H in a cavity of radius 5 and in an electric field of 0.15: a lower bound from the local energy, built term by term

An electron moves at distance r from a nucleus of charge 1 fixed at the origin. An electric field of 0.15 is parallel to z. A hard wall confines it to r ≤ 5. E is the ground-state energy. In atomic units
  H = −∇²/2 + V, with V = 3z/20 − 1/r.
A large variational calculation gives E ≈ −0.540148 (computed). The task is to prove a lower bound without a basis set.

The configurations are |z| ≤ r with r ≤ 5. The lowest state is unique and has no nodes, so it is a function of r and z. With Δ = ∇²,
  |∇r|² = 1, |∇z|² = 1, ∇r·∇z = z/r, Δr = 2/r, Δz = 0.

The local energy of φ = exp(−S) is
  W = Hφ/φ = V + ΔS/2 − |∇S|²/2.
For any state ψ of this form, integration by parts gives ⟨ψ|H − W|ψ⟩ = ∫|∇ψ − ψ∇φ/φ|²/2 ≥ 0, so E ≥ inf W (Barta's inequality). Here S must be finite inside the region. It may have cusps, but no kink across a surface, which would add a delta function to W. W is concave in the coefficients of S, so optimizing them is a convex problem with one constraint for each configuration, and only a few constraints are active. Adding a multiple of f to S changes W at the rate Δf/2 − ∇S·∇f. It can raise the best bound by at most its coefficient times the sum of these rates, weighted by the active constraints' Lagrange multipliers. Limits are for ε → 0⁺. Where W diverges, the constraint is that its leading coefficient is not negative, and the rates are those of that coefficient. The rates use the printed coefficients. Multipliers and optimized values are only computed. The multipliers add up to 1, apart from those where W diverges, and negligible ones are left out. “Proved” means that W ≥ the bound, with its denominators cleared, was verified rigorously for all configurations by Bernstein subdivision. Proved bounds are rounded down, and the gaps and their percentages come from the bounds and E as printed.

Start with S = αr + βz + γ ln(5 − r), for which
  W = (α − 1)/r − β²/2 + 3z/20 − γ/(r(5 − r)) − γ/(2(5 − r)²) − (α − γ/(5 − r))²/2 − βz(α − γ/(5 − r))/r.
With γ = −0.3, β = 0.35 and α = 0.97, E ≥ −0.82 is proved, which leaves a gap of 0.28 to the computed E.
At the optimum, the active constraints are:
  (1) r = 4.1, z = −4.1 (along −z): multiplier 0.58
  (2) r = 0.42, z = 0.42 (along +z): multiplier 0.42
Constraint (1) lies on z = −r, where
  W = (α − 1)/r − 3r/20 − γ/(r(5 − r)) − γ/(2(5 − r)²) − (α − β − γ/(5 − r))²/2.

Each new term comes from a scan of simple ones, with constants sized from the variational wave function. Every candidate in turn is added, with all the coefficients roughly optimized, and one is picked by how much of the gap it closes, with a penalty for a long Δf. The other candidates shown are sampled afterwards, favouring those that gain, but leaving out any that beat it or nearly tie. Pairs of the candidates shown are tried too, though some may be skipped. A pair is kept only if it looks clearly better than those tried that include the term picked and have no tiny coefficient. The search also tries dropping a term that it added earlier, or changing any constant in it. These tries are reported only when they are adopted.

Round 1. About 45 candidates are tried for a term δf, including these:
  f = ln(5 + r − z), Δf = 10/(r(5 + r − z)²).
  f = r³, Δf = 12r.
  f = 1/(5 + r − z), Δf = −2/(r(5 + r − z)²) + 4/(5 + r − z)³ − 4z/(r(5 + r − z)³).
  f = rz, Δf = 4z/r.
  f = ln(5 + z²), Δf = 2/(5 + z²) − 4z²/(5 + z²)².
With all the coefficients optimized again:
  f | rates at (1), (2) | weighted sum | best δ | bound
  ln(5 + r − z) | −0.14, 0.48 | 0.12 | 2.7 | −0.584
  r³ | −23, 1.8 | −13 | −0.015 | −0.706
  1/(5 + r − z) | 0.011, −0.095 | −0.034 | −9.4 | −0.598
  rz | 5.8, 0.84 | 3.7 | 0.037 | −0.710
  ln(5 + z²) | −0.38, −0.045 | −0.24 | −0.53 | −0.722
Keep ln(5 + r − z), so that S = αr + βz + γ ln(5 − r) + δ ln(5 + r − z).
With δ = 2.7, γ = −0.6, β = 0.68 and α = 0.4, E ≥ −0.585 is proved, which leaves a gap of 0.045.
At the optimum, the active constraints are:
  (1) r = 0.8, z = −0.02 (at 91° to +z): multiplier 0.65
  (2) r = 3.5, z = −3.5 (along −z): multiplier 0.3
  (3) r = 4.4, z = 2.1 (at 61° to +z): multiplier 0.05

Round 2. About 45 candidates are tried for a term ηf, including these:
  f = z²/(2 + r)², Δf = 2/(2 + r)² − 12z²/(r(2 + r)³) + 6z²/(2 + r)⁴.
  f = 1/(2 + r − z), Δf = −2/(r(2 + r − z)²) + 4/(2 + r − z)³ − 4z/(r(2 + r − z)³).
  f = ln(3 + r²), Δf = 6/(3 + r²) − 4r²/(3 + r²)².
  f = ln(2 + r − z), Δf = 4/(r(2 + r − z)²).
  f = ln(0.5 + r), Δf = 2/(r(0.5 + r)) − 1/(0.5 + r)².
  f = ln(0.5 + z²), Δf = 2/(0.5 + z²) − 4z²/(0.5 + z²)².
  f = ln(1 + r − z), Δf = 2/(r(1 + r − z)²).
With all the coefficients optimized again:
  f | rates at (1), (2), (3) | weighted sum | best η | bound
  z²/(2 + r)² | 0.13, −0.10, −0.045 | 0.052 | 0.17 | −0.577
  1/(2 + r − z) | 0.036, 0.016, 0.042 | 0.030 | 0.51 | −0.572
  ln(3 + r²) | 0.29, −0.17, −0.70 | 0.10 | 0.093 | −0.575
  ln(2 + r − z) | 0.027, −0.12, −0.15 | −0.026 | −0.68 | −0.571
  ln(0.5 + r) | −0.10, −0.10, −0.37 | −0.11 | −0.046 | −0.579
  ln(0.5 + z²) | 2.0, −0.39, −1.2 | 1.1 | 0.013 | −0.574
  ln(1 + r − z) | −0.068, −0.14, −0.21 | −0.097 | −0.14 | −0.573
Keep ln(2 + r − z), so that S = αr + βz + γ ln(5 − r) + δ ln(5 + r − z) + η ln(2 + r − z).
With η = −0.7, δ = 5.15, γ = −0.63, β = 0.837 and α = 0.204, E ≥ −0.572 is proved, which leaves a gap of 0.032.

So far, S = 0.204r + 0.837z − 0.63 ln(5 − r) + 5.15 ln(5 + r − z) − 0.7 ln(2 + r − z)
gives E ≥ −0.572. The gap is 11% of the first one.

The search went further. Those steps are left out, as each gained little or was not proved, but they did lead to a better bound. The best one proved is E ≥ −0.569, which leaves a gap of 0.029, and comes from
  S = 0.235r + 0.83z − 0.6 ln(5 − r) + 4.6 ln(5 + r − z) − 0.5 ln(2 + r − z) + 0.009 ln(0.5 + z²).